Raising a lower bound with dressed operators: two C–H σ bonds and one unpaired electron of HC≡C···CH₃···CHO with C1 3.70 Å from C5 and 1.56 Å from C8

The reacting complex HC≡C···CH₃···CHO, with C1 3.70 Å from C5 and 1.56 Å from C8, in a straight line. Bond lengths in Å: C1–H3, C1–H4 1.08. We keep 5 electrons in 5 atom-centred combinations of ROHF/6-31G orbitals of the doublet, and freeze the other 32. They are 1 = sp(C1→H3), 2 = s(H3), 3 = sp(C1→H4), 4 = s(H4), 5 = sp(C5).

Let a_p and b_p remove an up and a down electron from orbital p, and E_pq = a_p†a_q + b_p†b_q. Then H = Σ h_pq E_pq + ½ Σ (pq|rs) (E_pq E_rs − δ_qr E_ps) is defined by these rounded integrals, with h_pq = h_qp and (pq|rs) = (qp|rs) = (rs|pq). Any others are set to zero. That can drop small repulsion integrals. With that and the rounding, this H is only a model of the active space. Energies are in millihartree.
h11 = −2116, h22 = −1680, h33 = −2116, h44 = −1680, h55 = −1277, h12 = −416, h13 = −149, h14 = −55, h15 = 4, h23 = −55, h24 = −37, h25 = −2, h34 = −416, h35 = 4, h45 = −2
(11|11) = 778, (11|22) = 488, (11|33) = 647, (11|44) = 377, (11|55) = 163, (22|22) = 820, (22|33) = 377, (22|44) = 261, (22|55) = 169, (33|33) = 778, (33|44) = 488, (33|55) = 163, (44|44) = 820, (44|55) = 169, (55|55) = 663
(12|12) = 14, (13|13) = 70, (14|14) = 6, (23|23) = 6, (34|34) = 14
(11|13) = 31, (11|14) = 20, (11|15) = −3, (11|23) = 8, (11|24) = −5, (11|25) = −2, (11|34) = −22, (11|35) = −2, (22|12) = 25, (22|13) = 25, (22|14) = 14, (22|15) = −2, (22|23) = −17, (22|24) = −6, (22|25) = −5, (22|34) = −8, (33|12) = −22, (33|13) = 31, (33|14) = 8, (33|15) = −2, (33|23) = 20, (33|24) = −5, (33|35) = −3, (33|45) = −2, (44|12) = −8, (44|13) = 25, (44|14) = −17, (44|23) = 14, (44|24) = −6, (44|34) = 25, (44|35) = −2, (44|45) = −5, (55|12) = 2, (55|13) = 7, (55|15) = 2, (55|34) = 2, (55|35) = 2
(12|13) = 6, (12|23) = −2, (13|14) = −5, (13|23) = −5, (13|34) = 6, (14|34) = −2

E₀ is the lowest energy of this finite-basis H for 5 electrons with total spin 1/2. ⟨H⟩ is linear in the moments γ_pq = ⟨E_pq⟩ and Γ(pq|rs) = ⟨E_pq E_rs⟩ − δ_qr γ_ps, the spin-free one- and two-electron reduced density matrices (RDMs). As H is real, we can take the state to be real, with γ_pq = γ_qp and Γ(pq|rs) = Γ(rs|pq) = Γ(qp|sr). Minimizing ⟨H⟩ over all values of the moments that meet a chosen set of necessary conditions is a semidefinite program, and gives a lower bound (the variational 2-RDM method, or bootstrap).

Our operators are the excitations E_pq, the triplet excitations M_pq = √6 b_p†a_q, the singlet pairs S_pq = b_q a_p + b_p a_q, the triplet pairs T_pq = √6 a_q a_p, the hole pairs S† and T†, and c_p = √2 a_p and c†. The square roots only clear fractions. Averaging a state over all directions of its spin leaves γ and Γ unchanged, so we always do so, for trial states too. Then γ and Γ determine the averages of our operators' products, through ⟨a_p†a_q⟩ = γ_pq/2, ⟨a_p†b_r†b_s a_q⟩ = [2Γ(pq|rs) + Γ(ps|rq)]/6 and ⟨a_p†a_r†a_s a_q⟩ = [Γ(pq|rs) − Γ(ps|rq)]/6, and the same with a and b exchanged.

The N-representability conditions that we impose are:
- Sum rules, two for the number of electrons and one for the total spin: Σ γ_pp = 5, Σ_r Γ(pq|rr) = 4γ_pq and Σ Γ(pq|qp) = −4.
- The square O†O has ⟨O†O⟩ ≥ 0 for every real combination O of the operators in a chosen basis, so that their moment matrix ⟨A†B⟩ is positive semidefinite. It has a block for each type of operator, and the constant 1 counts as type E. Complete blocks give the P (S, T), Q (S†, T†) and G (E, M) conditions.

For a cubic operator O, the three-body terms cancel in the anticommutator {O†, O} = O†O + OO†, which we take as its square. So ⟨{O†, O}⟩ ≥ 0 is one more condition on the same moments (Erdahl). Cubic operators in the basis get blocks of their own, with entries ⟨{A†, B}⟩. The blocks Ec and Ma hold the products E_pq c_r (spin 1/2) and M_pq a_r (spin 3/2), and if complete they give the T2 condition. Sc and Ta hold S_pq c_r (spin 1/2) and T_pq a_r (spin 3/2), and give T1. Not all are independent, as S_pq c_r + S_qr c_p + S_rp c_q = 0.

This H is small enough to diagonalize, so we do that first. To make a trial state, we take the main kets of the exact lowest state, and optimize and round their amplitudes. This trial state, which we don't normalize, gives an upper bound. In its kets, pq creates the singlet pair a_p†b_q† + a_q†b_p†, pp creates a_p†b_p†, and a lone p creates a_p†.
ψ = 500|12 34 5⟩ + 477|11 34 5⟩ + 477|12 33 5⟩ + 438|11 33 5⟩ + 363|11 44 5⟩ + 363|22 33 5⟩ + 348|12 44 5⟩ + 348|22 34 5⟩ + 230|22 44 5⟩ + 20|13 24 5⟩ − 18|13 22 5⟩ − 18|13 44 5⟩ − 16|14 22 5⟩ − 16|23 44 5⟩ − 13|11 22 5⟩ − 13|33 44 5⟩ + 10|11 23 5⟩ + 10|14 33 5⟩ + 5|11 24 5⟩ + 5|24 33 5⟩ − 3|11 55 3⟩ − 3|11 55 4⟩ − 3|33 55 1⟩ − 3|33 55 2⟩ − 2|12 44 3⟩ − 2|12 55 3⟩ − 2|12 55 4⟩ − 2|22 34 1⟩ − 2|22 44 1⟩ − 2|22 44 3⟩ − 2|34 55 1⟩ − 2|34 55 2⟩
Its energy is U ≈ −7036.536, and its correlation energy, counted from the determinant of its most occupied natural orbitals, is 31. The orbitals hold 1.12, 0.88, 1.12, 0.88 and 1.00 electrons. By the gap we mean U minus the lower bound, and by a gain or loss a rise or fall of the lower bound. We also use E₀ to judge our progress and decide when to stop.

We start with every linear and quadratic operator in the basis. The bound is then −7037.626.

The solver's cost grows with the size of the moment matrix, so here we add dressed operators: fixed combinations of up to 8 terms, each of which takes only one row. To find candidates, we take the matrix that each cubic block would have if it were complete, as 1 − θ times its value at the minimizer plus θ times its value in ψ. We search it for small submatrices with a negative eigenvalue, and round the lowest eigenvectors of the most promising. There are three ways to use each: imposing only its own square, adding it to the basis as one operator, so that it can mix with the others in its block, and adding each of its terms separately. Each way includes the one before. At each step we try each candidate as one operator, and keep the one that gains most. Afterwards we compare the three ways for the winner and a random sample of the others. Choices are made before rounding, and ties or very near ties are broken arbitrarily. Gains, losses and computed bounds follow from the rounded gaps, so a very small gain or loss shows as zero. Moments, matrix entries, weights and other diagnostics are each rounded from unrounded values, so they can disagree in the last digits, or show as zero when small. Numbers are computed in floating point unless they are called proved. Proved bounds are rounded outwards, and the windows between them come from the printed numbers, as do percentages. By the minimizer we mean the optimal moments, taken near their analytic centre if they aren't unique.

The dual solution is a certificate: it writes ⟨H⟩ as the bound plus nonnegative terms, such as weighted squares. A term's slack is its value in ψ, so the slacks add up to the gap and show where the bound, or ψ, falls short. In a tight certificate, an operator's square can therefore have a large weight only if the operator nearly annihilates ψ. A certificate's split into squares isn't unique, so squares that we quote in different places can come from different splits. If a square averages to −v at the minimizer, forcing it up to zero should raise the bound by about kv²/2, where k is its stiffness. A new operator often gains more than that, since it allows other squares too. One extra solve gives the stiffness of every square: 1/k = gᵀ(∇²Φ)⁻¹g, where g is the gradient of that average with respect to the independent moments, and Φ = −μ Σ log det is the interior-point solver's barrier, summed over the blocks and scalar inequalities, at the central path's point with μ = gap/200.

Step 1. The gap is 1.090. We try 16 candidates, and show 5.
Slack in each block or other part of the certificate, leaving out any that rounds to zero: E 0.58, M 0.11, S 0.04, S† 0.03, T 0.33.
Terms with most slack, taking at most one from each block: the square of E11 − E33 + 0.93 E22 − 0.93 E44 + … with weight 53 has 0.43; the square of T12 − T34 − 0.11 T13 + 0.03 T24 + … with weight 45 has 0.22.
The minimizer has γ13 = −0.0286 (−0.0264 in ψ; coefficient −298 in ⟨H⟩, counting every term with this moment). For A = E15c5, B = E25c5, C = E35c5 and D = E45c5,
⟨{A†, A}⟩ = γ11 − Γ(11|55) + Γ(55|55) = 0.00008
⟨{A†, B}⟩ = γ12 − Γ(12|55) = 0.00004, ⟨{B†, B}⟩ = γ22 − Γ(22|55) + Γ(55|55) = 0.00011
⟨{A†, C}⟩ = γ13 − Γ(13|55) = −0.00013, ⟨{B†, C}⟩ = γ23 − Γ(23|55) = 0.00015, ⟨{C†, C}⟩ = γ33 − Γ(33|55) + Γ(55|55) = 0.00008
⟨{A†, D}⟩ = γ14 − Γ(14|55) = 0.00015, ⟨{B†, D}⟩ = γ24 − Γ(24|55) = −0.00016, ⟨{C†, D}⟩ = γ34 − Γ(34|55) = 0.00004, ⟨{D†, D}⟩ = γ44 − Γ(44|55) + Γ(55|55) = 0.00011
So O = A − B + C − D has ⟨{O†, O}⟩ = −0.0010, against 0.00022 in ψ.
θ | O | ⟨{O†, O}⟩ | in ψ | k | kv²/2 | gain from its square | as one operator | as separate terms
0 | E15c5 − E25c5 + E35c5 − E45c5 | −0.0010 | 0.00022 | 2100 | 0.001 | 0.001 | 0.001 | 0.002
0 | M23a4 − 0.8 M21a2 + 0.4 M41a4 − 0.4 M42a3 − 0.05 M11a4 | −0.010 | 0.0016 | 20000 | 1.0 | 0.495 | 0.495 | 0.620
0 | M21a2 − M23a4 + 0.5 M42a3 − 0.45 M41a4 + 0.05 M11a4 | −0.011 | 0.0020 | 13000 | 0.79 | 0.510 | 0.510 | 0.620
0 | M41a2 − M43a4 + 0.5 M21a4 − 0.45 M22a3 + 0.05 M32a3 | −0.011 | 0.0020 | 13000 | 0.79 | 0.510 | 0.510 | 0.620
0.7 | T12a3 − 0.9 T23a4 | −0.0020 | 0.00003 | 6800 | 0.014 | 0.016 | 0.016 | 0.016
We keep M21a2 − M23a4 + 0.5 M42a3 − 0.45 M41a4 + 0.05 M11a4. To see why M42a3 and M41a4 go together, note that M42a3|12 33 5⟩ = M41a4|11 34 5⟩. These kets have amplitudes 477 and 477 in ψ, so they cancel in M42a3 − M41a4. Its square averages to 0.058 in ψ, against 1.3 for M42a3 alone.

Step 2. The gap is 0.580. We try 19 candidates, and show 6.
Slack by part: E 0.23, M 0.10, S 0.06, S† 0.03, T 0.01, T† 0.03, Ma 0.12.
For A = S22c1, B = S23c4, C = S44c1 and D = S23c1,
⟨{A†, A}⟩ = 8 − 4γ11 − 8γ22 + 4Γ(11|22) + 4Γ(22|22) = 0.00297
⟨{A†, B}⟩ = 2Γ(14|23) = 0.0228, ⟨{B†, B}⟩ = 4 − 2γ22 − 2γ33 − 2γ44 + 2Γ(22|33) + Γ(22|44) + 2Γ(23|32) + Γ(33|44) = 0.628
⟨{A†, C}⟩ = 4Γ(24|24) = −0.0301, ⟨{B†, C}⟩ = −2Γ(12|43) − 2Γ(13|42) = −1.027, ⟨{C†, C}⟩ = 8 − 4γ11 − 8γ44 + 4Γ(11|44) + 4Γ(44|44) = 1.727
⟨{A†, D}⟩ = −4γ23 + 2Γ(11|23) + 4Γ(22|23) = 0.0386, ⟨{B†, D}⟩ = −2γ14 + Γ(14|22) + Γ(14|33) = −0.007, ⟨{C†, D}⟩ = 4Γ(24|34) = 0.068, ⟨{D†, D}⟩ = 4 − 2γ11 − 2γ22 − 2γ33 + Γ(11|22) + Γ(11|33) + 2Γ(22|33) + 2Γ(23|32) = 0.63
So O = A − 0.17B − 0.08C − 0.05D has ⟨{O†, O}⟩ = −0.00056, against 0.00033 in ψ.
θ | O | ⟨{O†, O}⟩ | in ψ | k | kv²/2 | gain from its square | as one operator | as separate terms
0 | E53c4 − E54c3 + 0.3 E52c3 − 0.2 E51c4 | −0.011 | 0.018 | 4.5 | <0.001 | 0.000 | 0.000 | 0.000
0.7 | M53a4 + 0.9 M11a4 + 0.8 M51a2 + 0.7 M22a4 + 0.6 M31a2 + 0.4 M13a4 − 0.2 M12a3 − 0.04 M31a3 | −0.017 | 0.0012 | 69 | 0.010 | 0.004 | 0.004 | 0.100
0 | S15c2 − S25c1 − 0.7 S13c2 + 0.6 S23c1 + 0.3 S45c2 − 0.2 S35c1 + 0.2 S45c1 | −0.027 | 0.037 | 3.6 | 0.001 | 0.000 | 0.000 | 0.002
0.7 | S55c1 + 0.8 S55c2 + 0.2 S15c2 − 0.2 S25c1 − 0.1 S35c2 + 0.1 S45c1 | −0.010 | 0.0006 | 390 | 0.020 | 0.010 | 0.010 | 0.014
0 | S33c2 + S44c1 + 0.8 S23c4 − 0.8 S33c1 − 0.8 S44c2 | −0.0080 | 0.0054 | 400 | 0.013 | 0.010 | 0.010 | 0.012
0 | S22c1 − 0.17 S23c4 − 0.08 S44c1 − 0.05 S23c1 | −0.00056 | 0.00033 | 38000 | 0.006 | 0.004 | 0.004 | 0.005
We keep S55c1 + 0.8 S55c2 + 0.2 S15c2 − 0.2 S25c1 − 0.1 S35c2 + 0.1 S45c1.

Step 3. The gap is 0.570. We try 20 candidates, and show 5.
The minimizer has Γ(15|51) = −0.554 (−0.561 in ψ; coefficient 0 in ⟨H⟩) and γ45 = 0.007 (0.003 in ψ; coefficient −4 in ⟨H⟩). For A = T12a5, B = T12a3, C = T12a4 and D = T23a5,
⟨{A†, A}⟩ = 6 − 3γ11 − 3γ22 − 3γ55 + Γ(11|22) + Γ(11|55) − Γ(12|21) − Γ(15|51) + Γ(22|55) − Γ(25|52) = −0.0036
⟨{A†, B}⟩ = −3γ35 + Γ(11|35) − Γ(13|51) + Γ(22|35) − Γ(23|52) = −0.0037, ⟨{B†, B}⟩ = 6 − 3γ11 − 3γ22 − 3γ33 + Γ(11|22) + Γ(11|33) − Γ(12|21) − Γ(13|31) + Γ(22|33) − Γ(23|32) = 0.002
⟨{A†, C}⟩ = −3γ45 + Γ(11|45) − Γ(14|51) + Γ(22|45) − Γ(24|52) = −0.004, ⟨{B†, C}⟩ = −3γ34 + Γ(11|34) − Γ(13|41) + Γ(22|34) − Γ(23|42) = 0.001, ⟨{C†, C}⟩ = 6 − 3γ11 − 3γ22 − 3γ44 + Γ(11|22) + Γ(11|44) − Γ(12|21) − Γ(14|41) + Γ(22|44) − Γ(24|42) = 0.001
⟨{A†, D}⟩ = 3γ13 + Γ(12|23) − Γ(13|22) − Γ(13|55) + Γ(15|53) = −0.04, ⟨{B†, D}⟩ = −3γ15 − Γ(12|25) − Γ(13|35) + Γ(15|22) + Γ(15|33) = −0.01, ⟨{C†, D}⟩ = −Γ(13|45) + Γ(15|43) = 0.00, ⟨{D†, D}⟩ = 6 − 3γ22 − 3γ33 − 3γ55 + Γ(22|33) + Γ(22|55) − Γ(23|32) − Γ(25|52) + Γ(33|55) − Γ(35|53) = 1.49
So O = A + 0.4B + 0.3C + 0.03D has ⟨{O†, O}⟩ = −0.010, against 0.0039 in ψ.
θ | O | ⟨{O†, O}⟩ | in ψ | k | kv²/2 | gain from its square | as one operator | as separate terms
0 | E53c4 − E54c3 + 0.1 E51c4 | −0.023 | 0.015 | 5.2 | 0.001 | 0.001 | 0.001 | 0.001
0 | M33a4 − 0.66 M11a4 − 0.34 M22a4 + 0.3 M12a3 + 0.05 M31a3 | −0.0047 | 0.0022 | 5000 | 0.055 | 0.045 | 0.045 | 0.148
0 | S35c4 − 0.7 S45c3 + 0.5 S33c5 − 0.5 S44c5 | −0.028 | 0.0094 | 4.3 | 0.002 | 0.001 | 0.002 | 0.002
0 | S11c2 + 0.5 S33c2 − 0.5 S44c2 + 0.25 S23c4 + 0.06 S14c2 | −0.0034 | 0.00079 | 13000 | 0.075 | 0.034 | 0.035 | 0.040
0 | T12a5 + 0.4 T12a3 + 0.3 T12a4 + 0.03 T23a5 | −0.010 | 0.0039 | 88 | 0.004 | 0.002 | 0.002 | 0.003
We keep M33a4 − 0.66 M11a4 − 0.34 M22a4 + 0.3 M12a3 + 0.05 M31a3. Note that (M11a4)†|12 34 5⟩ = −(M22a4)†|12 34 5⟩ and (M11a4)†|13 24 5⟩ = (M22a4)†|12 34 5⟩. In ψ, |12 34 5⟩ and |13 24 5⟩ have amplitudes 500 and 20, so they cancel in the adjoint of M11a4 + 0.96 M22a4. Its square averages to 0.003 in ψ, against 1.7 for M11a4 alone.

Step 4. The gap is 0.525. We try 16 candidates, and show 6.
Terms with most slack: the square of M21a2 − M23a4 + 0.5 M42a3 − 0.45 M41a4 + … with weight 59 has 0.13; the square of E22 − 0.61 E44 + 0.39 E12 − 0.4 + … with weight 178 has 0.09.
The minimizer has γ45 = 0.007 (0.003 in ψ; coefficient −4 in ⟨H⟩). For A = T12a4 and B = T12a5,
⟨{A†, A}⟩ = 6 − 3γ11 − 3γ22 − 3γ44 + Γ(11|22) + Γ(11|44) − Γ(12|21) − Γ(14|41) + Γ(22|44) − Γ(24|42) = 0.0001
⟨{A†, B}⟩ = −3γ45 + Γ(11|45) − Γ(14|51) + Γ(22|45) − Γ(24|52) = −0.0033, ⟨{B†, B}⟩ = 6 − 3γ11 − 3γ22 − 3γ55 + Γ(11|22) + Γ(11|55) − Γ(12|21) − Γ(15|51) + Γ(22|55) − Γ(25|52) = 0.0023
So O = A + 0.7B has ⟨{O†, O}⟩ = −0.0034, against 0.0011 in ψ.
θ | O | ⟨{O†, O}⟩ | in ψ | k | kv²/2 | gain from its square | as one operator | as separate terms
0 | E53c4 − 0.8 E54c3 − 0.6 E53c3 + 0.6 E54c4 + 0.1 E51c4 | −0.032 | 0.019 | 5.4 | 0.003 | 0.001 | 0.001 | 0.002
0.7 | M44a5 + 0.8 M33a5 − 0.8 M34a5 − 0.8 M43a5 − 0.4 M12a5 − 0.4 M21a5 − 0.1 M11a5 − 0.03 M42a5 | −0.035 | 0.011 | 4.6 | 0.003 | 0.000 | 0.001 | 0.009
0.7 | M44a5 + 0.85 M33a5 − 0.6 M34a5 − 0.6 M43a5 − 0.02 M14a5 | −0.025 | 0.0087 | 6.6 | 0.002 | 0.000 | 0.001 | 0.004
0 | S44c3 − 0.4 S11c3 + 0.4 S22c3 + 0.12 S11c4 + 0.05 S44c2 | −0.0022 | 0.0013 | 18000 | 0.044 | 0.033 | 0.033 | 0.039
0 | T12a4 + 0.7 T12a5 | −0.0034 | 0.0011 | 290 | 0.002 | 0.001 | 0.001 | 0.003
0.7 | T12a4 + 0.4 T12a5 | −0.0021 | 0.00031 | 1500 | 0.003 | 0.002 | 0.002 | 0.003
We keep S44c3 − 0.4 S11c3 + 0.4 S22c3 + 0.12 S11c4 + 0.05 S44c2.

Step 5. The gap is 0.492. We try 19 candidates, and show 5.
The minimizer has Γ(15|52) = −0.482 (−0.487 in ψ; coefficient 0 in ⟨H⟩) and Γ(25|52) = −0.447 (−0.439 in ψ; coefficient 0 in ⟨H⟩). For A = S25c1, B = S15c2, C = S11c5 and D = S22c5,
⟨{A†, A}⟩ = 4 − 2γ11 − 2γ22 − 2γ55 + Γ(11|22) + Γ(11|55) + 2Γ(22|55) + 2Γ(25|52) = 0.566
⟨{A†, B}⟩ = −2 + γ11 + γ22 + γ55 − Γ(11|55) + Γ(12|21) − Γ(15|51) − Γ(22|55) − Γ(25|52) = 0.582, ⟨{B†, B}⟩ = 4 − 2γ11 − 2γ22 − 2γ55 + Γ(11|22) + 2Γ(11|55) + 2Γ(15|51) + Γ(22|55) = 0.591
⟨{A†, C}⟩ = 2γ12 − 2Γ(11|12) − 2Γ(12|55) − 2Γ(15|52) = −0.154, ⟨{B†, C}⟩ = 2γ12 − 2Γ(11|12) + 2Γ(15|52) = −0.135, ⟨{C†, C}⟩ = 8 − 8γ11 − 4γ55 + 4Γ(11|11) + 4Γ(11|55) = 1.675
⟨{A†, D}⟩ = 2γ12 − 2Γ(12|22) + 2Γ(15|52) = 0.155, ⟨{B†, D}⟩ = 2γ12 − 2Γ(12|22) − 2Γ(12|55) − 2Γ(15|52) = 0.136, ⟨{C†, D}⟩ = 4Γ(12|12) = 1.596, ⟨{D†, D}⟩ = 8 − 8γ22 − 4γ55 + 4Γ(22|22) + 4Γ(22|55) = 1.677
So O = A − 0.7B + 0.6C − 0.6D has ⟨{O†, O}⟩ = −0.045, against 0.010 in ψ.
θ | O | ⟨{O†, O}⟩ | in ψ | k | kv²/2 | gain from its square | as one operator | as separate terms
0 | E52c1 − 0.8 E51c2 − 0.6 E51c1 + 0.6 E52c2 + 0.1 E52c4 − 0.1 E53c2 | −0.035 | 0.017 | 4.1 | 0.003 | 0.001 | 0.001 | 0.001
0 | S25c1 − 0.7 S15c2 + 0.6 S11c5 − 0.6 S22c5 | −0.045 | 0.010 | 2.3 | 0.002 | 0.001 | 0.001 | 0.003
0.7 | S25c1 − 0.7 S15c2 + 0.55 S11c5 − 0.55 S22c5 + 0.05 S23c5 + 0.04 S15c3 | −0.051 | 0.0072 | 2.6 | 0.003 | 0.001 | 0.001 | 0.003
0 | S13c4 − 0.66 S14c3 + 0.17 S33c2 − 0.16 S22c4 + 0.15 S11c4 | −0.0019 | 0.00049 | 5900 | 0.011 | 0.013 | 0.013 | 0.018
0 | T34a5 + 0.5 T13a4 − 0.03 T14a5 | −0.0036 | 0.0039 | 82 | 0.001 | 0.000 | 0.000 | 0.000
We keep S13c4 − 0.66 S14c3 + 0.17 S33c2 − 0.16 S22c4 + 0.15 S11c4. Note that S13c4|12 34 5⟩ = S14c3|12 34 5⟩ and S13c4|13 24 5⟩ = −2 S14c3|12 34 5⟩. In ψ, |12 34 5⟩ and |13 24 5⟩ have amplitudes 500 and 20, so they cancel in S13c4 − 0.92 S14c3. Its square averages to 0.0079 in ψ, against 0.54 for S13c4 alone.

Step 6. The gap is 0.479. We try 19 candidates, and show 5.
The minimizer has γ45 = 0.008 (0.003 in ψ; coefficient −4 in ⟨H⟩). For A = T12a4, B = T12a5 and C = T23a4,
⟨{A†, A}⟩ = 6 − 3γ11 − 3γ22 − 3γ44 + Γ(11|22) + Γ(11|44) − Γ(12|21) − Γ(14|41) + Γ(22|44) − Γ(24|42) = 0
⟨{A†, B}⟩ = −3γ45 + Γ(11|45) − Γ(14|51) + Γ(22|45) − Γ(24|52) = −0.0023, ⟨{B†, B}⟩ = 6 − 3γ11 − 3γ22 − 3γ55 + Γ(11|22) + Γ(11|55) − Γ(12|21) − Γ(15|51) + Γ(22|55) − Γ(25|52) = 0.0008
⟨{A†, C}⟩ = 3γ13 + Γ(12|23) − Γ(13|22) − Γ(13|44) + Γ(14|43) = 0.0005, ⟨{B†, C}⟩ = −Γ(13|54) + Γ(14|53) = 0.0014, ⟨{C†, C}⟩ = 6 − 3γ22 − 3γ33 − 3γ44 + Γ(22|33) + Γ(22|44) − Γ(23|32) − Γ(24|42) + Γ(33|44) − Γ(34|43) = 0.000
So O = A + B − 0.6C has ⟨{O†, O}⟩ = −0.0061, against 0.0022 in ψ.
θ | O | ⟨{O†, O}⟩ | in ψ | k | kv²/2 | gain from its square | as one operator | as separate terms
0 | E53c4 − 0.8 E54c3 − 0.5 E53c3 + 0.5 E54c4 + 0.4 E51c4 − 0.3 E52c3 | −0.028 | 0.026 | 5.7 | 0.002 | 0.001 | 0.001 | 0.002
0.7 | M13a4 + 0.9 M23a4 + 0.5 M11a2 − 0.03 M12a3 − 0.01 M31a3 + 0.006 M54a5 | −0.0028 | 0.00058 | 2700 | 0.011 | 0.006 | 0.030 | 0.124
0.7 | S35c4 − 0.75 S45c3 + 0.5 S33c5 − 0.5 S44c5 | −0.030 | 0.0082 | 4.1 | 0.002 | 0.001 | 0.002 | 0.007
0 | S22c1 − 0.2 S23c4 − 0.1 S44c1 + 0.03 S22c4 | −0.00067 | 0.00033 | 41000 | 0.009 | 0.011 | 0.018 | 0.030
0 | T12a4 + T12a5 − 0.6 T23a4 | −0.0061 | 0.0022 | 87 | 0.002 | 0.001 | 0.001 | 0.006
We keep M13a4 + 0.9 M23a4 + 0.5 M11a2 − 0.03 M12a3 − 0.01 M31a3 + 0.006 M54a5. Note that (M23a4)†|13 22 5⟩ = −(M12a3)†|11 34 5⟩. These kets have amplitudes −18 and 477 in ψ, so they cancel in the adjoint of M23a4 − 0.038 M12a3. Its square averages to 0.00081 in ψ, against 0.0028 for M23a4 alone.

Step 7. The gap is 0.449. We try 17 candidates, and show 6.
θ | O | ⟨{O†, O}⟩ | in ψ | k | kv²/2 | gain from its square | as one operator | as separate terms
0.7 | E53c4 − E54c3 − 0.03 E53c1 | −0.021 | 0.0039 | 5.0 | 0.001 | 0.000 | 0.000 | 0.000
0 | S35c4 − 0.8 S45c3 + 0.4 S33c5 − 0.35 S44c5 − 0.2 S15c4 + 0.2 S25c3 | −0.032 | 0.012 | 3.6 | 0.002 | 0.000 | 0.001 | 0.009
0.7 | S35c4 − S45c3 − 0.03 S35c1 | −0.022 | 0.0038 | 5.0 | 0.001 | 0.000 | 0.000 | 0.000
0 | S24c1 − 0.66 S14c2 + 0.18 S11c3 + 0.1 S13c2 + 0.06 S13c4 | −0.0012 | 0.00043 | 9500 | 0.007 | 0.009 | 0.039 | 0.055
0.7 | T12a5 + 0.6 T12a3 + 0.3 T34a5 + 0.2 T12a4 | −0.0079 | 0.0015 | 86 | 0.003 | 0.000 | 0.000 | 0.002
0.7 | T12a5 + 0.7 T12a3 + 0.4 T34a5 | −0.0078 | 0.0013 | 92 | 0.003 | 0.000 | 0.000 | 0.001
We keep S24c1 − 0.66 S14c2 + 0.18 S11c3 + 0.1 S13c2 + 0.06 S13c4. Note that (S24c1)†|12 34 5⟩ = (S14c2)†|12 34 5⟩ and (S24c1)†|13 24 5⟩ = −2 (S14c2)†|12 34 5⟩. In ψ, |12 34 5⟩ and |13 24 5⟩ have amplitudes 500 and 20, so they cancel in the adjoint of S24c1 − 0.92 S14c2. Its square averages to 0.0044 in ψ, against 0.54 for S24c1 alone.

Step 8. The gap is 0.410. We try 19 candidates, and show 6.
The minimizer has Γ(25|54) = 0.000 (−0.014 in ψ; coefficient 0 in ⟨H⟩). For A = T12a5, B = T34a5, C = T14a5 and D = T23a5,
⟨{A†, A}⟩ = 6 − 3γ11 − 3γ22 − 3γ55 + Γ(11|22) + Γ(11|55) − Γ(12|21) − Γ(15|51) + Γ(22|55) − Γ(25|52) = 0.0020
⟨{A†, B}⟩ = Γ(13|24) − Γ(14|23) = −0.0022, ⟨{B†, B}⟩ = 6 − 3γ33 − 3γ44 − 3γ55 + Γ(33|44) + Γ(33|55) − Γ(34|43) − Γ(35|53) + Γ(44|55) − Γ(45|54) = 0.0027
⟨{A†, C}⟩ = −3γ24 + Γ(11|24) − Γ(12|41) + Γ(24|55) − Γ(25|54) = −0.0133, ⟨{B†, C}⟩ = −3γ13 + Γ(13|44) + Γ(13|55) − Γ(14|43) − Γ(15|53) = 0.004, ⟨{C†, C}⟩ = 6 − 3γ11 − 3γ44 − 3γ55 + Γ(11|44) + Γ(11|55) − Γ(14|41) − Γ(15|51) + Γ(44|55) − Γ(45|54) = 1.479
⟨{A†, D}⟩ = 3γ13 + Γ(12|23) − Γ(13|22) − Γ(13|55) + Γ(15|53) = −0.0019, ⟨{B†, D}⟩ = 3γ24 + Γ(23|34) − Γ(24|33) − Γ(24|55) + Γ(25|54) = 0.015, ⟨{C†, D}⟩ = Γ(12|43) − Γ(13|42) = 1.460, ⟨{D†, D}⟩ = 6 − 3γ22 − 3γ33 − 3γ55 + Γ(22|33) + Γ(22|55) − Γ(23|32) − Γ(25|52) + Γ(33|55) − Γ(35|53) = 1.495
So O = A + 0.9B + 0.3C − 0.3D has ⟨{O†, O}⟩ = −0.0077, against 0.0061 in ψ.
θ | O | ⟨{O†, O}⟩ | in ψ | k | kv²/2 | gain from its square | as one operator | as separate terms
0 | E53c4 − 0.8 E54c3 − 0.6 E53c3 + 0.6 E54c4 + 0.4 E52c3 − 0.34 E51c4 | −0.027 | 0.018 | 3.7 | 0.001 | 0.001 | 0.001 | 0.001
0.7 | E53c4 − 0.8 E53c3 − 0.8 E54c3 + 0.8 E54c4 + 0.7 E51c2 − 0.6 E52c1 − 0.4 E51c1 + 0.4 E52c2 | −0.034 | 0.0044 | 4.6 | 0.003 | 0.001 | 0.001 | 0.001
0.7 | M44a5 + 0.9 M33a5 + 0.7 M11a5 + 0.7 M22a5 − 0.4 M34a5 − 0.4 M43a5 | −0.013 | 0.0025 | 12 | 0.001 | 0.000 | 0.002 | 0.009
0.7 | S35c4 − 0.7 S45c3 + 0.57 S33c5 − 0.56 S44c5 + 0.4 S55c3 − 0.03 S35c1 | −0.037 | 0.0081 | 2.5 | 0.002 | 0.001 | 0.002 | 0.011
0 | S22c1 − 0.36 S24c3 − 0.18 S44c1 + 0.13 S11c3 − 0.12 S22c3 | −0.0012 | 0.00025 | 25000 | 0.018 | 0.026 | 0.043 | 0.062
0 | T12a5 + 0.9 T34a5 + 0.3 T14a5 − 0.3 T23a5 | −0.0077 | 0.0061 | 55 | 0.002 | 0.001 | 0.001 | 0.002
We keep S22c1 − 0.36 S24c3 − 0.18 S44c1 + 0.13 S11c3 − 0.12 S22c3.

Step 9. The gap is 0.367. We try 17 candidates, and show 5.
The minimizer has Γ(24|55) = 0.0303 (0.0284 in ψ; coefficient 0 in ⟨H⟩). For A = S55c2 and B = S55c4,
⟨{A†, A}⟩ = 8 − 4γ22 − 8γ55 + 4Γ(22|55) + 4Γ(55|55) = 0.0004
⟨{A†, B}⟩ = −4γ24 + 4Γ(24|55) = 0.0012, ⟨{B†, B}⟩ = 8 − 4γ44 − 8γ55 + 4Γ(44|55) + 4Γ(55|55) = 0.0003
So O = A − B has ⟨{O†, O}⟩ = −0.0017, against 0.00014 in ψ.
θ | O | ⟨{O†, O}⟩ | in ψ | k | kv²/2 | gain from its square | as one operator | as separate terms
0 | E53c4 − E54c3 | −0.019 | 0.0054 | 4.2 | 0.001 | 0.000 | 0.000 | 0.000
0.7 | S35c4 − S45c3 − 0.04 S45c2 | −0.021 | 0.0036 | 4.2 | 0.001 | 0.000 | 0.000 | 0.005
0 | S55c2 − S55c4 | −0.0017 | 0.00014 | 5300 | 0.008 | 0.008 | 0.010 | 0.011
0 | T12a5 + 0.3 T34a5 + 0.2 T14a5 − 0.2 T23a5 | −0.0081 | 0.0039 | 62 | 0.002 | 0.000 | 0.000 | 0.001
0 | T13a4 + 0.7 T23a4 | −0.0010 | 0.00002 | 12000 | 0.006 | 0.005 | 0.005 | 0.006
We keep S55c2 − S55c4.

Step 10. The gap is 0.357. We try 9 candidates, and show 5.
Terms with most slack: the square of E44 − 0.9 E11 + 0.43 E12 − 0.4 + … with weight 125 has 0.07; the square of M33a4 − 0.68 M11a4 − 0.39 M13a4 − 0.34 M22a4 + … with weight 20 has 0.042; the square of S22c1 + 0.88 S44c3 − 0.74 S24c1 + 0.49 S14c2 + … with weight 28 has 0.036.
The minimizer has Γ(35|53) = −0.569 (−0.561 in ψ; coefficient 0 in ⟨H⟩) and Γ(45|54) = −0.443 (−0.439 in ψ; coefficient 0 in ⟨H⟩). For A = S35c4 and B = S45c3,
⟨{A†, A}⟩ = 4 − 2γ33 − 2γ44 − 2γ55 + Γ(33|44) + 2Γ(33|55) + 2Γ(35|53) + Γ(44|55) = 0.565
⟨{A†, B}⟩ = −2 + γ33 + γ44 + γ55 − Γ(33|55) + Γ(34|43) − Γ(35|53) − Γ(44|55) − Γ(45|54) = 0.590, ⟨{B†, B}⟩ = 4 − 2γ33 − 2γ44 − 2γ55 + Γ(33|44) + Γ(33|55) + 2Γ(44|55) + 2Γ(45|54) = 0.570
So O = A − B has ⟨{O†, O}⟩ = −0.045, against 0.0053 in ψ.
θ | O | ⟨{O†, O}⟩ | in ψ | k | kv²/2 | gain from its square | as one operator | as separate terms
0 | E53c4 − E54c3 | −0.045 | 0.0054 | 5.1 | 0.005 | 0.002 | 0.002 | 0.002
0 | M22a5 + 0.8 M11a5 − 0.7 M12a5 − 0.7 M21a5 | −0.034 | 0.012 | 2.9 | 0.002 | 0.001 | 0.001 | 0.005
0.7 | M51a2 − 0.03 M51a3 | −0.010 | 0.0016 | 80 | 0.004 | 0.002 | 0.002 | 0.002
0 | S35c4 − S45c3 | −0.045 | 0.0053 | 5.1 | 0.005 | 0.002 | 0.004 | 0.006
0 | S35c4 + 0.5 S34c5 | −0.011 | 0.0013 | 82 | 0.005 | 0.002 | 0.004 | 0.006
We keep S35c4 − S45c3.

Step 11. The gap is 0.353. We try 19 candidates, and show 5.
Slack by part: E 0.131, M 0.025, S 0.013, S† 0.031, T 0.015, T† 0.021, Ma 0.055, Sc 0.062.
θ | O | ⟨{O†, O}⟩ | in ψ | k | kv²/2 | gain from its square | as one operator | as separate terms
0.7 | M42a3 + 0.72 M32a4 − 0.7 M51a2 − 0.5 M53a4 − 0.28 M41a4 − 0.18 M42a4 − 0.03 M12a3 | −0.0048 | 0.00057 | 150 | 0.002 | 0.002 | 0.006 | 0.101
0 | S45c3 − 0.7 S35c4 + 0.6 S33c5 − 0.6 S44c5 + 0.2 S15c3 − 0.2 S25c4 − 0.1 S25c3 − 0.1 S45c1 | −0.018 | 0.016 | 1.4 | <0.001 | 0.000 | 0.002 | 0.018
0.7 | S55c4 − 0.9 S55c3 − 0.3 S55c2 − 0.1 S35c4 + 0.1 S45c3 | −0.0045 | 0.00008 | 320 | 0.003 | 0.004 | 0.007 | 0.011
0 | S11c2 − 0.25 S44c1 + 0.24 S33c1 − 0.06 S44c2 + 0.04 S14c2 | −0.00072 | 0.00060 | 26000 | 0.007 | 0.007 | 0.028 | 0.051
0.7 | T12a4 + 0.9 T12a3 − 0.7 T13a4 − 0.6 T23a4 + 0.4 T12a5 | −0.0042 | 0.00028 | 880 | 0.008 | 0.006 | 0.006 | 0.010
We keep S11c2 − 0.25 S44c1 + 0.24 S33c1 − 0.06 S44c2 + 0.04 S14c2.

Step 12. The gap is 0.325. We try 18 candidates, and show 6.
The minimizer has γ24 = 0.0313 (0.0284 in ψ; coefficient −74 in ⟨H⟩). For A = T13a4 and B = T12a3,
⟨{A†, A}⟩ = 6 − 3γ11 − 3γ33 − 3γ44 + Γ(11|33) + Γ(11|44) − Γ(13|31) − Γ(14|41) + Γ(33|44) − Γ(34|43) = 0.00004
⟨{A†, B}⟩ = 3γ24 − Γ(11|24) + Γ(12|41) + Γ(23|34) − Γ(24|33) = 0.00024, ⟨{B†, B}⟩ = 6 − 3γ11 − 3γ22 − 3γ33 + Γ(11|22) + Γ(11|33) − Γ(12|21) − Γ(13|31) + Γ(22|33) − Γ(23|32) = 0.00011
So O = A − 0.9B has ⟨{O†, O}⟩ = −0.00030, against 0.000038 in ψ.
θ | O | ⟨{O†, O}⟩ | in ψ | k | kv²/2 | gain from its square | as one operator | as separate terms
0 | E51c2 − 0.8 E51c1 − 0.8 E52c1 + 0.8 E52c2 + 0.1 E54c2 | −0.014 | 0.0093 | 3.9 | <0.001 | 0.000 | 0.000 | 0.000
0 | M22a5 + 0.83 M11a5 − 0.7 M12a5 − 0.7 M21a5 | −0.0068 | 0.011 | 5.0 | <0.001 | 0.000 | 0.000 | 0.002
0.7 | M22a5 + 0.92 M11a5 + 0.75 M33a5 + 0.75 M44a5 − 0.3 M12a5 − 0.3 M21a5 + 0.01 M13a5 | −0.0059 | 0.0014 | 27 | <0.001 | 0.000 | 0.000 | 0.004
0.7 | M22a5 + 0.93 M11a5 + 0.77 M33a5 + 0.77 M44a5 − 0.26 M12a5 − 0.26 M21a5 | −0.0052 | 0.0012 | 35 | <0.001 | 0.000 | 0.000 | 0.003
0 | S33c4 + 0.3 S11c4 − 0.3 S22c4 − 0.09 S22c3 + 0.06 S23c4 | −0.00093 | 0.00068 | 20000 | 0.009 | 0.006 | 0.019 | 0.046
0 | T13a4 − 0.9 T12a3 | −0.00030 | 0.000038 | 18000 | 0.001 | 0.001 | 0.001 | 0.001
We keep S33c4 + 0.3 S11c4 − 0.3 S22c4 − 0.09 S22c3 + 0.06 S23c4.

Step 13. The gap is 0.306. We try 20 candidates, and show 5.
The off-diagonal moments that lower the minimizer's energy most, relative to ψ, are γ24 = 0.032 (0.028 in ψ; coefficient −74 in ⟨H⟩), Γ(13|22) = −0.031 (−0.027 in ψ; coefficient 50 in ⟨H⟩), Γ(13|44) = −0.031 (−0.027 in ψ; coefficient 50 in ⟨H⟩) and Γ(11|13) = −0.0154 (−0.0127 in ψ; coefficient 62 in ⟨H⟩).
For A = S13c2, B = S23c1, C = S11c4 and D = S24c3,
⟨{A†, A}⟩ = 4 − 2γ11 − 2γ22 − 2γ33 + Γ(11|22) + 2Γ(11|33) + 2Γ(13|31) + Γ(22|33) = 0.53604
⟨{A†, B}⟩ = −2 + γ11 + γ22 + γ33 − Γ(11|33) + Γ(12|21) − Γ(13|31) − Γ(22|33) − Γ(23|32) = 0.57581, ⟨{B†, B}⟩ = 4 − 2γ11 − 2γ22 − 2γ33 + Γ(11|22) + Γ(11|33) + 2Γ(22|33) + 2Γ(23|32) = 0.6280
⟨{A†, C}⟩ = 2Γ(13|42) = −0.9496, ⟨{B†, C}⟩ = −2Γ(12|43) − 2Γ(13|42) = −1.0171, ⟨{C†, C}⟩ = 8 − 8γ11 − 4γ44 + 4Γ(11|11) + 4Γ(11|44) = 1.707
⟨{A†, D}⟩ = γ14 − Γ(12|24) − Γ(13|34) − Γ(14|22) − Γ(14|33) = 0.0163, ⟨{B†, D}⟩ = γ14 − Γ(12|24) + Γ(13|34) − Γ(14|22) = −0.0471, ⟨{C†, D}⟩ = −2Γ(12|13) = 0.022, ⟨{D†, D}⟩ = 4 − 2γ22 − 2γ33 − 2γ44 + Γ(22|33) + 2Γ(22|44) + 2Γ(24|42) + Γ(33|44) = 0.534
So O = A − 0.6B + 0.2C − 0.1D has ⟨{O†, O}⟩ = −0.00076, against 0.00060 in ψ.
θ | O | ⟨{O†, O}⟩ | in ψ | k | kv²/2 | gain from its square | as one operator | as separate terms
0.7 | M22a5 + 0.92 M11a5 + 0.74 M33a5 + 0.74 M44a5 − 0.32 M12a5 − 0.32 M21a5 | −0.0081 | 0.0017 | 22 | 0.001 | 0.000 | 0.000 | 0.003
0 | S15c2 − 0.7 S25c1 + 0.6 S11c5 − 0.6 S22c5 + 0.1 S45c2 | −0.026 | 0.012 | 2.1 | 0.001 | 0.000 | 0.001 | 0.022
0 | S15c2 + 0.7 S11c5 − 0.7 S22c5 − 0.7 S25c1 + 0.1 S23c5 + 0.1 S45c2 | −0.028 | 0.019 | 1.6 | 0.001 | 0.000 | 0.001 | 0.026
0 | S13c2 − 0.6 S23c1 + 0.2 S11c4 − 0.1 S24c3 | −0.00076 | 0.00060 | 37000 | 0.011 | 0.013 | 0.038 | 0.063
0.7 | T12a4 + 0.5 T12a5 + 0.3 T34a5 | −0.00088 | 0.00020 | 2700 | 0.001 | 0.001 | 0.001 | 0.001
We keep S13c2 − 0.6 S23c1 + 0.2 S11c4 − 0.1 S24c3.

Step 14. The gap is 0.268. We try 17 candidates, and show 5.
θ | O | ⟨{O†, O}⟩ | in ψ | k | kv²/2 | gain from its square | as one operator | as separate terms
0.7 | E51c2 − E52c1 + 0.44 E53c4 − 0.44 E54c3 − 0.15 E53c2 + 0.15 E54c1 + 0.03 E53c1 − 0.02 E52c4 | −0.010 | 0.0032 | 15 | 0.001 | 0.001 | 0.001 | 0.001
0.7 | M13a4 + 0.4 M43a4 + 0.35 M42a4 + 0.344 M32a3 + 0.3 M11a2 − 0.015 M12a4 + 0.005 M23a5 | −0.00038 | 0.000068 | 86000 | 0.006 | 0.007 | 0.017 | 0.031
0 | M33a4 − 0.19 M11a4 + 0.19 M12a3 − 0.14 M41a3 − 0.13 M31a4 | −0.00026 | 0.00030 | 76000 | 0.003 | 0.004 | 0.017 | 0.030
0 | S15c2 − S25c1 − 0.3 S35c2 + 0.3 S45c1 + 0.1 S35c1 | −0.014 | 0.011 | 8.1 | 0.001 | 0.001 | 0.005 | 0.018
0 | T34a5 + 0.8 T12a5 + 0.2 T14a5 − 0.2 T23a5 | −0.0024 | 0.0032 | 120 | <0.001 | 0.000 | 0.000 | 0.001
We keep M13a4 + 0.4 M43a4 + 0.35 M42a4 + 0.344 M32a3 + 0.3 M11a2 − 0.015 M12a4 + 0.005 M23a5.

Step 15. The gap is 0.251. We try 15 candidates, and show 4.
Terms with most slack: the square of E44 + 0.64 E34 − 0.46 E43 − 0.38 E11 + … with weight 195 has 0.05; the square of S22c1 + 0.96 S13c2 + 0.84 S44c3 − 0.59 S23c1 + … with weight 17 has 0.037.
θ | O | ⟨{O†, O}⟩ | in ψ | k | kv²/2 | gain from its square | as one operator | as separate terms
0 | E51c2 − E52c1 − 0.5 E53c2 + 0.5 E54c1 | −0.012 | 0.017 | 4.6 | <0.001 | 0.000 | 0.000 | 0.000
0 | M33a5 + M44a5 + 0.9 M11a5 + 0.9 M22a5 + 0.3 M13a5 + 0.3 M24a5 + 0.3 M31a5 + 0.3 M42a5 | −0.0091 | 0.012 | 12 | <0.001 | 0.000 | 0.001 | 0.007
0 | M13a4 − 0.9 M43a4 + 0.3 M21a4 − 0.3 M22a3 | −0.00086 | 0.00032 | 19000 | 0.007 | 0.007 | 0.017 | 0.018
0 | T12a4 − 0.9 T12a3 + 0.01 T24a5 | −0.00045 | 0.000063 | 6600 | 0.001 | 0.001 | 0.001 | 0.001
We keep M13a4 − 0.9 M43a4 + 0.3 M21a4 − 0.3 M22a3.

Step 16. The gap is 0.234. We try 16 candidates, and show 5.
θ | O | ⟨{O†, O}⟩ | in ψ | k | kv²/2 | gain from its square | as one operator | as separate terms
0 | E53c4 − 0.9 E53c3 + 0.9 E54c4 − 0.8 E54c3 | −0.0058 | 0.0082 | 1.8 | <0.001 | 0.000 | 0.000 | 0.000
0 | S35c4 − 0.7 S45c3 + 0.6 S33c5 − 0.6 S44c5 − 0.3 S15c4 + 0.25 S25c3 − 0.04 S35c2 | −0.014 | 0.012 | 1.2 | <0.001 | 0.000 | 0.001 | 0.022
0 | S15c2 − 0.7 S25c1 + 0.6 S11c5 − 0.6 S22c5 | −0.0090 | 0.010 | 1.7 | <0.001 | 0.000 | 0.003 | 0.020
0.7 | T12a4 − 0.8 T23a4 − 0.6 T12a3 + 0.6 T13a4 + 0.2 T12a5 + 0.01 T13a5 − 0.01 T23a5 | −0.0012 | 0.00015 | 5000 | 0.004 | 0.004 | 0.004 | 0.009
0 | T12a3 + 0.007 T14a5 | −0.000047 | 0.000051 | 330000 | <0.001 | 0.001 | 0.001 | 0.001
We keep T12a4 − 0.8 T23a4 − 0.6 T12a3 + 0.6 T13a4 + 0.2 T12a5 + 0.01 T13a5 − 0.01 T23a5.

Step 17. The gap is 0.230. We try 19 candidates, and show 6.
Slack by part: E 0.085, M 0.019, S 0.006, S† 0.020, T 0.010, T† 0.014, Ma 0.012, Sc 0.063, Ta 0.001.
θ | O | ⟨{O†, O}⟩ | in ψ | k | kv²/2 | gain from its square | as one operator | as separate terms
0 | E51c2 − 0.8 E52c1 − 0.7 E51c1 + 0.7 E52c2 + 0.1 E53c1 | −0.022 | 0.010 | 4.1 | 0.001 | 0.000 | 0.000 | 0.000
0 | M22a5 + 0.8 M11a5 − 0.75 M12a5 − 0.75 M21a5 | −0.0085 | 0.012 | 3.7 | <0.001 | 0.000 | 0.000 | 0.002
0.7 | S15c2 − 0.8 S25c1 + 0.44 S11c5 − 0.44 S22c5 + 0.04 S35c1 | −0.029 | 0.0066 | 3.0 | 0.001 | 0.000 | 0.002 | 0.023
0 | S44c3 − 0.29 S11c3 + 0.28 S22c3 − 0.15 S13c2 + 0.05 S33c2 | −0.00045 | 0.00038 | 36000 | 0.004 | 0.003 | 0.013 | 0.031
0 | T12a3 + 0.007 T23a5 | −0.000065 | 0.000047 | 420000 | 0.001 | 0.001 | 0.001 | 0.001
0.7 | T23a4 + 0.6 T12a3 + 0.6 T34a5 + 0.4 T12a5 − 0.4 T13a4 | −0.0013 | 0.00029 | 1000 | 0.001 | 0.000 | 0.001 | 0.001
We keep S44c3 − 0.29 S11c3 + 0.28 S22c3 − 0.15 S13c2 + 0.05 S33c2.

With 17 dressed operators, the bound is −7036.753 and the gap is 0.217. We stop here to keep the program small. The operators' squares alone would leave a gap of 0.374, and their separate terms (55 operators) would leave 0.065.
For comparison, a greedy search with up to 17 plain operators, which also adds many operators at once and prunes them, picks these, with the gap after each: M11a4, M21a2, M23a4, M41a4 and M42a3 → 0.470; M31a3 → 0.446; M21a3, M22a3, M31a2 and M33a4 → 0.348; M22a4 → 0.292; M12a4 → 0.279; M12a3 → 0.270; M21a4 → 0.262; M11a2 → 0.256; M13a4 → 0.246; M43a5 → 0.240.

Completing every cubic block would leave a gap of 0.023.

The sum-of-squares certificate for the conditions that we chose, rounded to rational numbers and verified in exact arithmetic, proves E₀ ≥ −7036.753. These are some of its main squares:
weight | operator | slack
389 | E11 + 0.66 E33 − 0.45 E12 − 2.11 + … | 0.021
250 | E44 + 0.63 E34 − 0.47 E43 − 0.9 + … | 0.028
179 | E22 + 0.54 E33 + 0.5 E12 − 1.54 + … | 0.024
67 | S34 − 0.66 S44 − 0.55 S33 + 0.32 S12 + … | 0.002
37 | M11 − 0.74 M12 + 0.7 M33 + 0.61 M21 + … | 0.005
36 | M22 + 0.66 M12 − 0.54 M21 + 0.53 M44 + … | 0.007
The operator E11 − 1.1 E12 takes an electron from the antibonding combination of sp(C1→H3) and s(H3), φ1 − 1.1φ2 (where φ_p is orbital p), which holds only 0.018 electrons. So its square averages to only 0.049 in ψ, against 1.7 for E11 alone.

With the trial state, we have proved −7036.753 ≤ E₀ ≤ −7036.536, a window of 0.217, or 0.70% of ψ's correlation energy. Our earlier diagonalization gave E₀ ≈ −7036.556, so the lower bound is off by 0.197 and the upper by 0.020.